A gap from dropping squares of the density: 4 electrons in 4 orbitals of the molecule B1=CC1 with its C2–C3 bond stretched to 2.30 Å

The molecule C₂H₃B (SMILES B1=CC1, with its heavy atoms numbered from the left), with its C2–C3 bond stretched from 1.68 to 2.30 Å. Its heavy atoms lie in the xy plane. Bond lengths in Å: B–C2 1.34; B–C3 1.44. We keep 4 electrons in 4 localized RHF/cc-pVDZ orbitals, and freeze the other 16. Filled in the mean field: 1 = σ(B–C2–C3), 2 = πz(B–C2). Empty: 3 = πz*(B–C2), 4 = π*(B–C2).
H = Σ h_pq E_pq + ½ Σ (pq|rs) (E_pq E_rs − δ_qr E_ps), where E_pq = a†_p↑ a_q↑ + a†_p↓ a_q↓. It is defined by these rounded integrals, in millihartree, with h_pq = h_qp and (pq|rs) = (qp|rs) = (rs|pq). Any others are small, and are set to zero.
h11 = −1422, h22 = −1453, h33 = −1089, h44 = −1280, h14 = −117, h23 = 39
(11|11) = 389, (11|22) = 331, (11|33) = 355, (11|44) = 359, (22|22) = 462, (22|33) = 410, (22|44) = 435, (33|33) = 455, (33|44) = 392, (44|44) = 514
(12|12) = 11, (13|13) = 12, (14|14) = 81, (23|23) = 99, (24|24) = 17, (34|34) = 14
(11|14) = −13, (11|23) = 14, (22|14) = 69, (22|23) = −65, (33|14) = 10, (33|23) = 16, (44|14) = 93, (44|23) = −78
(12|13) = 2, (12|24) = 8, (12|34) = −9, (13|24) = −8, (13|34) = −3, (14|23) = −65, (24|34) = −9

The aim is a proved window on the lowest singlet level of one symmetry, with a gap that comes from an operator below H whose levels can be written down. The exact low levels and their states were computed first, by diagonalization. No proof relies on them, but they were used to pose the problem, and help to choose the symmetry, where to start, which bounds to try or keep and when to stop. A ket such as |u20d⟩ is the normalized, spin-adapted configuration with those occupations n1, n2, …, where u and d are single electrons that raise and lower the running spin by ½ (Condon–Shortley phases, creators in orbital order). Numbers are shown rounded, so 0.00 need not be exactly zero, and bounds are rounded outwards. Any number whose inputs aren't all shown comes from unrounded values, and a list of the lowest or largest may stop within a tie.

Setting up
Every term of H conserves the parity of n2 + n3. E₁ ≤ E₂ ≤ … are the levels of H on the 12 singlet configurations of 4 electrons with n2 + n3 even.
Measure energies from ⟨2200|H|2200⟩ = 2h11 + 2h22 + (11|11) + (22|22) + 4(11|22) − 2(12|12) = −2·1422 − 2·1453 + 389 + 462 + 4·331 − 2·11 = −3597. The mean field of |2200⟩, F_pq = h_pq + Σ_r n_r [(pq|rr) − ½(pr|rq)], has F11 = −382, F22 = −340, F33 = 330 and F44 = 210.
The lowest diagonal energies:
  |2200⟩ at 0
  ⟨2002|H|2002⟩ = 2F44 − 2F22 + (22|22) + (44|44) − 4(22|44) + 2(24|24) = 2·210 + 2·340 + 462 + 514 − 4·435 + 2·17 = 370 (πz² → π*²)
  ⟨u20d|H|u20d⟩ = F44 − F11 − (11|44) + 2(14|14) = 210 + 382 − 359 + 2·81 = 395 (σ → π*)
  ⟨2ud0|H|2ud0⟩ = F33 − F22 − (22|33) + 2(23|23) = 330 + 340 − 410 + 2·99 = 458 (πz → πz*)

A trial state for E₁
Let ψ be the normalized lowest state in a trial space of selected configurations, with the mean μ (an upper bound), the residual r = (H − μ)ψ and the variance σ² = |r|². Select |2200⟩. Then μ = 0.0 and σ² = 31900. Adding a configuration f, with residual r and Δ = H_ff − μ, should lower μ by the second-order gain √(Δ²/4 + r²) − Δ/2 ≈ r²/Δ. Each addition cancels its share of σ², but brings new residuals.
Candidates to add:
  |2020⟩ (πz² → πz*²): r = 99, Δ = 815, gain 12, share 31%
  |2002⟩: r = 17, Δ = 370, gain 0.78, share 0.9%
  |uudd⟩ (σ πz → πz* π*): r = −99, Δ = 714.5, gain 13, share 31%
  |udud⟩: r = 73, Δ = 555.5, gain 9.4, share 17%
  |0202⟩ (σ² → π*²): r = 81, Δ = 813, gain 8.0, share 21%
Add all but |2002⟩, the best four of these for μ. Then μ = −31.7 and σ² = 3530. If the first level is E and the second is at least β > μ, then ⟨(H − E)(H − β)⟩ ≥ 0 gives Temple's bound E ≥ μ − σ²/(β − μ), whose last term is the loss.

Dropping every square
For any occupations ν, put ρ_pp = n_p − ν_p and, for p < q, ρ_pq = E_pq + E_qp. With a and b running over these pairs, H = c + Σ u_a ρ_a + W, where W = ½ Σ (a|b) ρ_a ρ_b and u_pq = h_pq + Σ_r [ν_r (pq|rr) − ½(pr|rq)]. Any part of W with a positive definite matrix is a sum of squares and can be dropped, as in Onsager's argument.
Take ν from |2200⟩, so that u_pq = F_pq + ½ Σ_r (ν_r − 1)(pr|rq):
  u11 = −382 + ½(389 + 11 − 12 − 81) = −228.5
  u22 = −340 + ½(11 + 462 − 99 − 17) = −161.5
  u33 = 330 + ½(12 + 99 − 455 − 14) = 151
  u44 = 210 + ½(81 + 17 − 14 − 514) = −5
  u14 = 0 + ½(−13 + 8 + 3 − 93) = −47.5
  u23 = 0 + ½(2 − 65 − 16 + 9) = −35
There W has the mean ½ Σ (pq|pq)⟨ρ_pq²⟩ = 12 + 81 + 99 + 17 = 209, so c = −209. The matrix (a|b) is positive definite, by an exact check, so W ≥ 0. That leaves the one-electron operator 571 + Σ u_pq E_pq. Rotating the orbitals within each symmetry to diagonalize u turns its diagonal into −238.2, −165.4, 154.9 and 4.7. The lowest fillings in this sector:
  2200, one singlet: 571 − 2·238.2 − 2·165.37 = −236.1
  1201, one singlet: −236.1 + 238.2 + 4.7 = 6.8
  2110, one singlet: −236.096 + 165.372 + 154.87 = 84.15
So E₁ ≥ −237 and E₂ ≥ 6. With β = 6, E₁ ≥ −31.7 − 3530/37.7 = −126.

Keeping squares within bonds
To keep more, split the orbitals into pieces, and keep back from W some squares within single pieces. Borrow ½ε ρ_pq² for each pair across pieces, with ε the least whole number that makes the rest positive definite given Σ ρ_pp = 0. For such a pair u ρ_pq − ½ε ρ_pq² ≥ −(|u| + ε) m, where m can be n_p + n_q, 2 or 4 − n_p − n_q, and we take these for ν_p + ν_q below, at and above 2. What remains is a sum of independent pieces, whose levels add.
The pieces are (1,4) and (2,3). With nothing kept, ε = 0 and level 2 is β = −66, with three electrons in (1,4) and one electron in (2,3). Each round scans a grid of multiples for each square, and a grid of changes to all of them at once. Each row is the best of one scan.
Changing these multiples of squares, with any others as they were (a negative one is borrowed):
  15(ρ14 + 0.7(ρ44 − ρ11))²: ε = 0, β = −34
  20(ρ23 + 0.4(ρ33 − ρ22))²: ε = 0, β = −39
  25(ρ11 + ρ44)²: ε = 0, β = −41
  10(ρ14 + 0.7(ρ44 − ρ11))², 10(ρ23 + 0.4(ρ33 − ρ22))² and 25(ρ11 + ρ44)²: ε = 0, β = −4
Keep 10(ρ14 + 0.7(ρ44 − ρ11))², 10(ρ23 + 0.4(ρ33 − ρ22))² and 25(ρ11 + ρ44)². Level 2 then has three electrons in (1,4) and one electron in (2,3). Another round finds nothing worth keeping.
Keeping 10(ρ14 + 0.7(ρ44 − ρ11))² + 10(ρ23 + 0.4(ρ33 − ρ22))² + 25(ρ11 + ρ44)², an exact check allows ε = 0. The pairs across pieces take c to −209 and the u_pp to −228.5, −161.5, 151 and −5. Each piece's levels, for 0, 1, 2, … electrons:
  (1,4): 577; 267, 533; singlets 11, 291, 547 and triplet 243; 33, 299; 110
  (2,3): 329; 172, 500; singlets 15, 362, 672 and triplet 319; 161, 489; 308
The lowest sums that can be a singlet:
  nothing excited: −209 + 11.1 + 15.2 = −182.7
  three electrons in (1,4) and one electron in (2,3): −209 + 33.5 + 172 = −3.5
  the second singlet of (1,4): −209 + 290.9 + 15.2 = 97.1
So E₁ ≥ −183 and E₂ ≥ −4. With β = −4, E₁ ≥ −31.7 − 3530/27.7 = −160.
Keeping the Coulomb terms was also tried, but no try beats the β = −150.5 of a diagonal bound without them (computed), so it isn't used. Treating the lowest few configurations exactly was also tried, and gives β = 194 in the best try (computed), but the simpler bounds above are kept.

Improving the trial state for E₁
Candidates to add:
  |2ud0⟩: r = −0.0984·114.6 − 0.088·58.8 − 0.0886·49.5 = −20.84, Δ = 489.7, gain 0.89, share 12%
  |2002⟩: r = 0.984·17 − 0.098·14 + 0.088·14 + 0.089·10 + … = 16.6, Δ = 401.7, gain 0.685, share 8%
  |u20d⟩: r = −0.0777·150 − 0.088·99 − 0.0886·73 = −26.8, Δ = 427, gain 1.7, share 20%
  |u02d⟩: r = 0.0984·151 − 0.088·13 + 0.089·7.8 = 14.4, Δ = 1112, gain 0.19, share 6%
  |0ud2⟩ (σ² πz → πz* π*²): r = 0.0777·244.7 + 0.088·57.6 + 0.089·49 = 28.4, Δ = 1173, gain 0.69, share 23%
  |0022⟩ (σ² πz² → πz*² π*²): r = −0.088·99 − 0.0984·81 − 0.0777·99 − 0.0886·73 = −30.8, Δ = 1400, gain 0.68, share 27%
Add all but |2002⟩ and |u02d⟩, the best four of these for the window. Then μ = −37.0 and σ² = 667. So E₁ ≥ −36.9996 − 667/43.0 = −52.6. Choosing by gain gives μ = −36.8, σ² = 1470, E₁ ≥ −71.2. From here, aim for a window of at most 1 on E₁.
Candidates to add:
  |2002⟩: r = 14.7, Δ = 407, gain 0.53, share 32%
  |u02d⟩: r = 18, Δ = 1117, gain 0.29, share 49%
  |0220⟩: r = 11, Δ = 909, gain 0.13, share 18%
This step's goal is to bring the window on E₁ below 0.92. Steps of up to two configurations were tried, but the best of each size falls short of that. Add |2002⟩ and |u02d⟩, the best two of these for the window. Then μ = −37.84 and σ² = 118. So E₁ ≥ −37.835 − 118/43.8 = −40.53. Stop short of the aim, a window of at most 1 on E₁, as at most two more configurations could mix in.

Result
So E₁ lies in [−40.53, −37.83], a window of 2.7. Diagonalization gives E₁ = −37.965 and E₂ = 247 (computed).
Temple's loss with each β, for the states with σ² = 3530 and 118:
  no squares kept, β = 6: 94 and 2.7
  squares within bonds, β = −4: 130 and 3.5
  the exact E₂, β = 247: 13 and 0.41

A second case: 3 electrons in a doublet, with the same Hamiltonian

The aim is a proved window on the lowest doublet level of one symmetry, with a gap that comes from an operator below H whose levels can be written down. Again the exact levels and states were used to pose the problem, and help to choose the symmetry, where to start, which bounds to try or keep and when to stop.

Setting up
Every term of H conserves the parity of n2 + n3. E₁ ≤ E₂ ≤ … are the levels of H on the 10 doublet configurations of 3 electrons with n2 + n3 odd.
Measure energies from ⟨2u00|H|2u00⟩ = 2h11 + h22 + (11|11) + 2(11|22) − (12|12) = −2·1422 − 1453 + 389 + 2·331 − 11 = −3257. The mean field of |2u00⟩ has F11 = −707.5, F22 = −571, F33 = −30.5, F44 = −216.5, F14 = −65 and F23 = 32.5.
The lowest diagonal energies:
  |2u00⟩ at 0
  ⟨ud0u|H|ud0u⟩ = F44 − F11 − (11|44) + 1.5(12|12) + ½(14|14) = −216.5 + 707.5 − 359 + 1.5·11 + ½·81 = 189 (σ → π*)
  ⟨uu0d|H|uu0d⟩ = F44 − F11 − (11|44) − ½(12|12) + 1.5(14|14) + (24|24) = −216.5 + 707.5 − 359 − ½·11 + 1.5·81 + 17 = 265
  ⟨20u0|H|20u0⟩ = F33 − F22 + ½(22|22) − (22|33) + ½(23|23) = −30.5 + 571 + ½·462 − 410 + ½·99 = 411 (πz → πz*)
  |02u0⟩ at 445, |u0du⟩ at 536.5

A trial state for E₁
Select |2u00⟩. Then μ = 0.0 and σ² = 27000.
Candidates to add:
  |20u0⟩: r = 65, Δ = 411, gain 10, share 16%
  |uu0d⟩: r = 75, Δ = 265, gain 20, share 21%
  |ud0u⟩: r = 54.4, Δ = 189, gain 15, share 11%
  |u0ud⟩ (σ πz → πz* π*): r = 79.6, Δ = 607.5, gain 10, share 23%
  |u0du⟩: r = 34.6, Δ = 536.5, gain 2.2, share 4%
  |0u02⟩ (σ² → π*²): r = 81, Δ = 611, gain 11, share 24%
Add all but |20u0⟩ and |u0du⟩, the best four of these for μ. Then μ = −48.49 and σ² = 1150. Choosing by share gives μ = −42.4, σ² = 2010.

Dropping every square
Take ν from |2u00⟩, so that u_pq = F_pq + ½ Σ_r (ν_r − 1)(pr|rq):
  u11 = −707.5 + ½(389 − 12 − 81) = −559.5
  u22 = −571 + ½(11 − 99 − 17) = −623.5
  u33 = −30.5 + ½(12 − 455 − 14) = −259
  u44 = −216.5 + ½(81 − 14 − 514) = −440
  u14 = −65 + ½(−13 + 3 − 93) = −116.5
  u23 = 30
There W has the mean ½ Σ (pq|pq)⟨ρ_pq²⟩ = ½·11 + 12 + 81 + ½·99 + ½·17 = 156.5, so c = −156.5. The matrix (a|b) is positive definite, by an exact check, so W ≥ 0. That leaves the one-electron operator 1586 + Σ u_pq E_pq. Rotating the orbitals within each symmetry to diagonalize u turns its diagonal into −630.7, −626.0, −256.5 and −368.8. The lowest fillings in this sector:
  2100, one doublet: 1586 − 2·630.68 − 625.95 = −301.3
  1101, two doublets: −301.31 + 630.68 − 368.82 = −39.45
  2010, one doublet: −301.3 + 625.95 − 256.55 = 68.1
So E₁ ≥ −302 and E₂ ≥ −40. With β = −40, E₁ ≥ −48.49 − 1152/8.49 = −185.

Keeping the Coulomb terms
For a diagonal bound, keep back C = ½κ Σ (pp|qq) ρ_pp ρ_qq − ½η Σ ρ_pp² from W, and borrow ½ε ρ_pq² for each p < q, with ε large enough that the rest is positive definite given Σ ρ_pp = 0. Since ρ_pq is at most m = 2 − |n_p + n_q − 2| in size, H is at least the diagonal B = c + Σ u_pp ρ_pp + C − Σ |u_pq| m − ½ε Σ m². Scan 21 pairs of κ and η. With β for level 2 of B, these rows have the best pair and some others:
  κ = 0 and η = 0: ε = 0, β = −300
  κ = 0.5 and η = 0: ε = 122, β = −1169
  κ = 0.8 and η = 0: ε = 538, β = −4261
  κ = 1 and η = 5: ε = 2792, β = −21152.5
  κ = 1 and η = 10: ε = 1318.5, β = −10106
  κ = 1 and η = 20: ε = 582, β = −4592.5
  κ = 1 and η = 40: ε = 213.5, β = −1849
With κ = 0 and η = 0, an exact check allows ε = 0, and B is lowest in this sector for these occupations:
  2100, one doublet: −156.5 + 0 + 0 − 263 + 0 = −419.5
  1101, two doublets: −156.5 + 119.5 + 0 − 263 + 0 = −300
  0102, one doublet: −156.5 + 239 + 0 − 263 + 0 = −180.5
So E₁ ≥ −420 and E₂ ≥ −300. With β = −300, which isn't above μ, there's no bound yet.

Giving the squares back to the lowest configurations
On |2u00⟩, |uu0d⟩, |ud0u⟩, |0u02⟩ and |20u0⟩, B is −419.5, −300, −300, −180.5 and −55, whereas H_ff is 0, 265, 189, 611 and 411. On the rest, B ≥ 49. Of four such sets of lowest configurations that were tried, this one best combines a wide gap with a small matrix.
Let i and j run over a model space, and on the span of the other configurations let H be at least a diagonal matrix with entries b_f > e. Completing the square in their amplitudes folds them into the effective Hamiltonian M_ij = H_ij − Σ_f H_if H_fj/(b_f − e) (Löwdin's partitioning). As H − e has no more negative eigenvalues than M − e, and M falls as e rises, level k is at least the lesser of e and M's k-th eigenvalue.
Fold into |2u00⟩, |uu0d⟩, |ud0u⟩, |0u02⟩ and |20u0⟩, with b_f = B_f and e = 15. This e is a round value near the best one, which was found numerically. The largest terms:
  |u0ud⟩: couplings 80, −31.5, 7.8, 69, 147; H_ff = 607.5, b_f − e = 49.5
  |u0du⟩: couplings 35, 7.8, −18.5, 52, 81; H_ff = 536.5, b_f − e = 49.5
  |02u0⟩: couplings −2, −9.8, −7.1, 9, 11; H_ff = 445, b_f − e = 35
  |0u20⟩: couplings 12, 3.7, 2.1, 14, −2; H_ff = 802, b_f − e = 399.5
  |00u2⟩: couplings 0, 70, 52, −108, 81; H_ff = 892, b_f − e = 169
Then:
  M11 = 0 − 79.6²/49.5 − 35²/49.5 − 12²/399.5 − … = −153
  M22 = 265 − 70²/169 − 31.5²/49.5 − 9.8²/35 − … = 212
  M33 = 189 − 52²/169 − 18.5²/49.5 − 7.1²/35 − … = 164
  M44 = 611 − 69²/49.5 − 108²/169 − 52²/49.5 − … = 389
  M15 = 65 − 80·147/49.5 − 35·81/49.5 + 2·11/35 + … = −227
M's lower triangle:
  |2u00⟩: −153
  |uu0d⟩: 119, 212
  |ud0u⟩: 54, 40, 164
  |0u02⟩: −66, 37, 6, 389
  |20u0⟩: −227, 130, 18, −240, −199
Its eigenvalues are −511, 19, 148, 281 and 475. So E₂ ≥ 15. With β = 15, E₁ ≥ −48.49 − 1150/63.5 = −66.7.
Keeping squares within bonds was also tried, and gives β = −229 (computed), so it isn't used.

Improving the trial state for E₁
Candidates to add:
  |20u0⟩: r = 0.943·65 − 0.222·79.6 − 0.1093·147 − 0.181·33.2 = 21.5, Δ = 459, gain 1.0, share 40%
  |u0du⟩: r = 0.94·35 − 0.13·52 − 0.11·58 + 0.18·18.5 + … = 21.1, Δ = 585, gain 0.76, share 39%
  |0u20⟩: r = 0.94·12 − 0.13·14 + 0.11·11 − 0.22·3.7 + … = 9.5, Δ = 850, gain 0.11, share 8%
  |00u2⟩ (σ² πz → πz* π*²): r = −0.222·70 + 0.13·108 − 0.18·52 − 0.11·13 = −12.3, Δ = 940, gain 0.16, share 13%
Add |20u0⟩, |u0du⟩ and |00u2⟩, the best three of these for the window. Then μ = −50.47 and σ² = 99.4. So E₁ ≥ −50.47 − 99.4/65.5 = −51.99.

Result
So E₁ lies in [−51.99, −50.47], a window of 1.52. Diagonalization gives E₁ = −50.589 and E₂ = 156 (computed).
Temple's loss with each β, for the states with σ² = 1150 and 99.4:
  no squares kept, β = −40: 140 and 9.5
  Coulomb terms, β = −300: no bound
  folding, β = 15: 18 and 1.5
  the exact E₂, β = 156: 5.6 and 0.48